Two-dimensional BeB⁸⁺ at a bond length of 0.4: finding a lower bound with a short, complete proof

An electron moves in the xz plane around two fixed nuclei on the z axis: A, of charge 5, at z = −0.2, and B, of charge 4, at z = 0.2. The boron nucleus is A, not B. The electron's distances are a from A and b from B. E is the ground-state energy. In atomic units, without the constant Coulomb energy between A and B,
  H = −∇²/2 + V, with V = −5/a − 4/b.
A large variational calculation gives E ≈ −60.7684 (computed), and the continuum starts at 0. The task is to prove a lower bound without a basis set.

Use the elliptic coordinates λ = 5(a + b)/2 and μ = 5(a − b)/2, and let p = λ² − μ², so that λ ≥ 1, −1 ≤ μ ≤ 1 and V = 5μ/p − 45λ/p. The lowest state is unique and has no nodes, so it is a function of λ and μ. With Δ = ∇²,
  |∇λ|² = 25(λ² − 1)/p, |∇μ|² = 25(1 − μ²)/p, ∇λ·∇μ = 0, Δλ = 25λ/p, Δμ = −25μ/p.

The local energy of φ = exp(−S) is
  W = Hφ/φ = V + ΔS/2 − |∇S|²/2.
For any state ψ of this form, integration by parts gives ⟨ψ|H − W|ψ⟩ = ∫|∇ψ − ψ∇φ/φ|²/2 ≥ 0, so E ≥ inf W (Barta's inequality). Here S must be finite inside the region. It may have cusps, but no kink across a line, which would add a delta function to W. To be checked by hand, the proof must be short, so allow at most 20 terms in the numerator of W minus a constant, as one fraction in λ and μ. Limits are for ε → 0⁺. Proved bounds are rounded outwards.

A beam search adds simple terms to S one at a time, within that limit, with constants sized from the variational calculation. At each step it keeps up to three forms of S, judged by their gap to the computed E and the length of the numerator, and in all it tries about 70. The steps below retrace the start of the winning form, and show in hindsight that all but the last fall short of the final bound. Each new term is compared with others that are picked afterwards, from those that do clearly worse, or from the best few of those that are too long for the search.

Start with S = αλ + βμ, for which
  W = −25α²(λ² − 1)/(2p) − 25β²(1 − μ²)/(2p) + 5(5α − 18)λ/(2p) + 5(2 − 5β)μ/(2p).
A search over simple configurations finds a few that bound inf W from above.
  At λ = 1, μ = 1 − ε (at B), εW tends to C₁ = 25α/4 − 25β/4 − 20, which must not be negative.
  At λ = 1.2, μ = −1 (on the axis, 0.040 from A), W is W₁ = −25α²/2 + 375α/11 + 625β/22 − 1475/11.
So inf W ≤ W₁ + 50C₁/11 = −25α²/2 + 125α/2 − 225 = −1175/8 − 25(2α − 5)²/8. Whatever the coefficients, that is at most −146.

Some candidates for a term γf, with all the coefficients optimized (computed):
  f | terms in the numerator | best γ | inf W
  ln(1.5 + μ) | 11 | 1.6 | −89
  ln(2 − μ²) | 13 | 0.76 | −77
  λ/(3 + λ) | 17 | no gain (meaning under about 1% of what is left to gain)
  μ²/(3 + λ) | 24 | −3.1 | −69
  λμ² | 11 | −0.96 | −93
  ln(1 + μ²) | 13 | −1.5 | −65
The winning form has f = ln(1 + μ²), for which Δf = (50(1 − 2μ²)/(1 + μ²) + 100(μ⁴ − μ²)/(1 + μ²)²)/p, so that S = αλ + βμ + γ ln(1 + μ²).
The winning form has two more terms, μ⁴ and μ³, which raise inf W to about −62.2 (computed). But no short proof is found beyond this step, so stop here.
This step's optimum has α ≈ 2.12, β ≈ 0.400 and γ ≈ −1.49, and gives inf W ≈ −64.6. To leave room to round the coefficients, aim for E ≥ −65. The best bound proved along the way is E ≥ −62.4, with S = 83λ/40 + 9μ/10 − 43 ln(1 + μ²)/40 − μ⁴/8 − 7μ³/40, but its proof is not short enough to check by hand.

Round the coefficients to fractions one at a time, optimizing the rest again. Repeat with larger denominators, and keep the shortest proof found. With S = 32λ/15 + 23μ/60 − 3 ln(1 + μ²)/2,
  p(V + 65) = 65λ² − 45λ + 5μ − 65μ²
  pΔS/2 = 80λ/3 − 115μ/24 − 75/(2(1 + μ²)) + 75μ²/(1 + μ²) + 75μ²/(1 + μ²)² − 75μ⁴/(1 + μ²)²
  p|∇S|²/2 = 512(λ² − 1)/9 + 25(1 − μ²)(23/60 − 3μ/(1 + μ²))²/2
The variables separate, as p(W + 65) = F + G with
  F = 512/9 − 55λ/3 + 73λ²/9
  G = 5μ/24 − 65μ² − 75/(2(1 + μ²)) + 75μ²/(1 + μ²) + 75μ²/(1 + μ²)² − 75μ⁴/(1 + μ²)² − 25(1 − μ²)(23/60 − 3μ/(1 + μ²))²/2
Numerically, F is lowest near λ = 1.13, at 46.529, and G near μ = −1.00, at −46.458. As p > 0, it is enough to prove F ≥ 46.5 and G ≥ −46.5.
Clearing the denominators of F,
  N = 18(F − 46.5) = 187 − 330λ + 146λ²
Put λ = 1 + w, with w ≥ 0. Then
  N = 3 − 38w + 146w²
    Its terms come closest to cancelling near w = 0.14, so try simple squares, including some that are small there, and choose among them by linear programming:
    = 11(1 − 7w)²/4 + 1/4 + w/2 + 45w²/4
Clearing the denominators of G,
  M = 288(1 + μ²)²(46.5 + G) = 2063 + 8340μ + 7535μ² + 120μ³ + 8881μ⁴ − 8220μ⁵ − 18191μ⁶
Put μ = 1 − 2v, with 0 ≤ v ≤ 1. Then
  M = 528 + 181904v − 1175536v² + 3283008v³ − 4881344v⁴ + 3755712v⁵ − 1164224v⁶
    = 18256v(1 − v)²(2 − 5v + 3v²)² + 2400v³(1 − v²)(7 − 10v)² + 4006v³(1 − v²)(2 − 3v)² + 2v³(1 − v)(244 + 285v² + 149v³) + 16(1 − v)⁶(33 + 7003v) + 24v⁵ + 24v⁶
In the final forms, every term is a product of squares and of factors that are nonnegative in the allowed ranges, so W ≥ −65 everywhere, and E ≥ −65.